Weighted clusters for the spin-1/2 XXZ model on the stacked deltoidal trihexagonal lattice, J = (1, 1, 1, 1, 1), Δ = 2

Spins 1/2 sit on the infinite stacked deltoidal trihexagonal lattice (identical layers directly above each other). Its 3D cell has six sites (A, B1 to B3, C1, C2), and B1(−1,1,0) is B1 shifted by (−1,1,0) cells. Each cell's 18 bonds form five symmetry classes:
class 1, J₁ = 1: A–B1, A–B1(−1,1,0), A–B2, A–B2(−1,0,0), A–B3, A–B3(0,1,0) (in a layer, making sheets)
class 2, J₂ = 1: B1–C1, B1–C2, B2–C1(0,1,0), B2–C2, B3–C1, B3–C2(−1,0,0) (in a layer, making sheets)
class 3, J₃ = 1: B1–B1(0,0,1), B2–B2(0,0,1), B3–B3(0,0,1) (between layers, making chains)
class 4, J₄ = 1: A–A(0,0,1) (between layers, making chains)
class 5, J₅ = 1: C1–C1(0,0,1), C2–C2(0,0,1) (between layers, making chains)
H = Σ J (SˣᵢSˣⱼ + SʸᵢSʸⱼ + Δ SᶻᵢSᶻⱼ) counts each bond once, with Δ = 2 and ħ = 1. Bound the ground-state energy per site, e.

Bounds are rounded outwards (lower ones down, upper ones up). Unless stated otherwise, gaps and percentages come from the printed numbers.

Let t₁, t₂, t₃, t₄, t₅ be the means of ⟨SˣSˣ + SʸSʸ⟩ over each class and z₁, z₂, z₃, z₄, z₅ those of ⟨SᶻSᶻ⟩ over each class. Then e = t₁ + t₂ + 0.5 t₃ + (1/6)t₄ + (1/3)t₅ + 2z₁ + 2z₂ + z₃ + (1/3)z₄ + (2/3)z₅. One bond splits by its total Sᶻ, with levels −1, 0, 0.5. Term by term, e ≥ −3 × 1 = −3.0000.

Any state bounds e from above. These repeat a unit along the given cell vectors, perhaps with commuting or disjoint gates on top, so that interval arithmetic can evaluate them on the infinite lattice.
optimized unit | repeated by | e ≤
twelve unentangled spins | (1,0,0) (0,1,0) (0,0,2) | −1.5 + 10⁻⁶
twelve spins with 36 commuting gates exp(−iθSᶻSᶻ), one a bond, in local axes | (1,0,0) (0,1,0) (0,0,2) | −1.5723
one 12-site cluster | (1,0,0) (0,1,0) (0,0,2) | −1.5418
one 12-site cluster joined by three 4-site gates | (1,0,0) (0,1,0) (0,0,2) | −1.5672

For Anderson's cluster bound, spread one cell's total couplings, 6 for t₁, 6 for t₂, 3 for t₃, 1 for t₄, 2 for t₅, 12 for z₁, 12 for z₂, 6 for z₃, 2 for z₄ and 4 for z₅, over the matching terms in a cluster, to make an operator W. Averaged over its symmetry copies, ⟨W⟩ = 6e in the ground state, so e ≥ λ/6 for its lowest eigenvalue λ. The weights can be tuned, and other terms added with weights that cancel over equivalent places, since neither changes that average. These are four of 28 clusters tried with tuned weights, each the best trade-off of bound and simplicity in its size range, except III, picked as a weaker contrast:
I, a class-3 bond with eight of its ten neighbours: B1, B1(0,0,1), C1, C2, C1(0,0,1), C2(0,0,1), A, A(0,0,1), A(1,−1,0), A(1,−1,1)
II, a class-3 bond with its ten neighbours: B1, B1(0,0,1), B1(0,0,−1), B1(0,0,2), C1, C2, C1(0,0,1), C2(0,0,1), A, A(0,0,1), A(1,−1,0), A(1,−1,1)
III, a square with six of its 14 neighbours and two further sites: B1, C1, C1(0,0,1), B1(0,0,1), C2, C2(0,0,1), B3, B2(0,−1,0), B3(0,0,1), B2(0,−1,1), A(0,−1,0), A(0,−1,1)
IV, a square with ten of its 20 neighbours: A, B1, B1(0,0,1), A(0,0,1), A(0,0,−1), A(0,0,2), B1(0,0,−1), B1(0,0,2), A(1,−1,0), A(1,−1,1), C1, C2, C1(0,0,1), C2(0,0,1)

The table has certified lower bounds on e, with the number of free weights in brackets. The gap is from a row's best bound to the best trial state's energy, relative to that energy's magnitude, 1.5723.
cluster | sites | bonds by class | equal weights | tuned weights | added pair terms | added four-site terms | gap | seconds
I | 10 | 4+4+1+2+2 | −1.6622 | none free | none free | none free | 5.7% | 0.4
II | 12 | 4+4+3+2+2 | −1.6512 | −1.6398 (2) | −1.6353 (6) | not run | 4.0% | 1
III | 12 | 4+8+3+1+2 | −1.7285 | −1.6871 (8) | −1.6735 (16) | not run | 6.4% | 2
IV | 14 | 6+4+3+4+2 | −1.6925 | −1.6345 (10) | −1.6295 (32) | not run | 3.6% | 11
On IV, tuned weights close 48% of the gap from −1.6925 and added pair terms 4.2%. The 10 sites of I beat the 12 of III by 0.0113.

Number the sites of II from 1 to 12. Each row's terms share its weight evenly.
for | terms | equal weight | mean in a ground state of that W | tuned weight
t₁ | 1–9, 1–11, 2–10, 2–12 | 6 | −0.104 | 6
t₂ | 1–5, 1–6, 2–7, 2–8 | 6 | −0.094 | 6
t₃ | 1–2 | 1 | −0.042 | 1.1
t₃ | 1–3, 2–4 | 2 | −0.070 | 1.9
t₄ | 9–10, 11–12 | 1 | −0.092 | 1
t₅ | 5–7, 6–8 | 2 | −0.170 | 2
z₁ | 1–9, 1–11, 2–10, 2–12 | 12 | −0.228 | 12
z₂ | 1–5, 1–6, 2–7, 2–8 | 12 | −0.217 | 12
z₃ | 1–2 | 2 | −0.206 | 5.9
z₃ | 1–3, 2–4 | 4 | −0.228 | 0.1
z₄ | 9–10, 11–12 | 2 | −0.239 | 2
z₅ | 5–7, 6–8 | 4 | −0.240 | 4
Equal weights let z₃ be −0.228 on 1–3 but −0.206 on the equivalent 1–2. Tuning gives these two terms the weights 0.050 and 5.9, and both means become −0.215 in a mixture of the tuned W's lowest states. For total Sᶻ = 0, 1, 2, 3, 4, W's lowest levels are −9.8387, −9.8050, −8.1410, −6.6147, −5.1564, and no other sector goes below the least of them. With these rounded weights, interval Cholesky factorization proves W ≥ −9.8388, so e ≥ −1.6398.

That optimum still tells apart operators that the lattice makes equivalent. Added terms equalize the sets (a) and (b) in turn, each the best of up to four tried, using two of the four further free weights.
set | added terms | mean just before its turn | weight
(a) | SˣSˣ + SʸSʸ on 1–7, 1–8, 2–5, 2–6 | 0.023 | 3.2
(a) | SˣSˣ + SʸSʸ on 3–5, 3–6, 4–7, 4–8 | 0.009 | −3.2
(b) | SˣSˣ + SʸSʸ on 1–10, 1–12, 2–9, 2–11 | 0.017 | 2.7
(b) | SˣSˣ + SʸSʸ on 3–9, 3–11, 4–10, 4–12 | 0.011 | −2.7
The twelve earlier weights are now 6, 6, 1.8, 1.2, 1, 2, 12, 12, 4, 2, 2, 4. With this rounding, W ≥ −9.8126, so e ≥ −1.6355, a gain of 0.0043. With unrounded weights, the two steps bring 69% and 31% of the gain. The table's −1.6353 comes from a separate certificate, with all six free weights tuned to seven decimals.

The best lower bound is the table's entry for IV with added pair terms, whose certificate isn't printed. So −1.6295 ≤ e ≤ −1.5723, which is 0.0723 to 0.1295 below the unentangled state's −1.5. Quantum Monte Carlo on 1152 sites at temperature 1/40 gives an uncertified −1.5749 ± 0.0002, 95% of the way from the lower bound to the upper.
uncertified mean | optimum of cluster IV | best trial state | difference × coefficient in e
t₁ | −0.0959 | −0.0396 | 0.0563
t₂ | −0.0816 | −0.0522 | 0.0294
t₃ | −0.0516 | −0.0473 | 0.0022
t₄ | −0.0390 | −0.0342 | 0.0008
t₅ | −0.1556 | −0.0583 | 0.0324
z₁ | −0.2341 | −0.2389 | −0.0096
z₂ | −0.2218 | −0.2384 | −0.0332
z₃ | −0.2163 | −0.2389 | −0.0226
z₄ | −0.2388 | −0.2391 | −0.0001
z₅ | −0.2404 | −0.2381 | 0.0015
The last column adds up to 0.0571, which differs from cluster IV's gap of 0.0572 owing to rounding.

Retuning cluster II, without added terms, at other values of Δ gives these bounds, beside some of its uncertified means:
Δ | e ≥ | z₁ | z₂ | z₃ | z₄ | z₅
0.5 | −0.9391 | −0.06 | −0.06 | −0.04 | −0.09 | −0.13
1 | −1.0688 | −0.12 | −0.10 | −0.09 | −0.16 | −0.18
1.5 | −1.3165 | −0.21 | −0.19 | −0.18 | −0.23 | −0.23
2.5 | −1.9861 | −0.24 | −0.23 | −0.23 | −0.24 | −0.24
3 | −2.3424 | −0.24 | −0.24 | −0.23 | −0.25 | −0.25
4 | −3.0692 | −0.25 | −0.24 | −0.24 | −0.25 | −0.25
Used as a trial state at another Δ, the original ground state has energy e + (z₁ + z₂ + 0.5 z₃ + (1/6)z₄ + (1/3)z₅)(Δ − 2), which can't be below that row's bound. Since e ≤ −1.5723, Δ = 1.5 gives z₁ + z₂ + 0.5 z₃ + (1/6)z₄ + (1/3)z₅ ≤ (−1.3165 + 1.5723)/(−0.5) ≤ −0.511.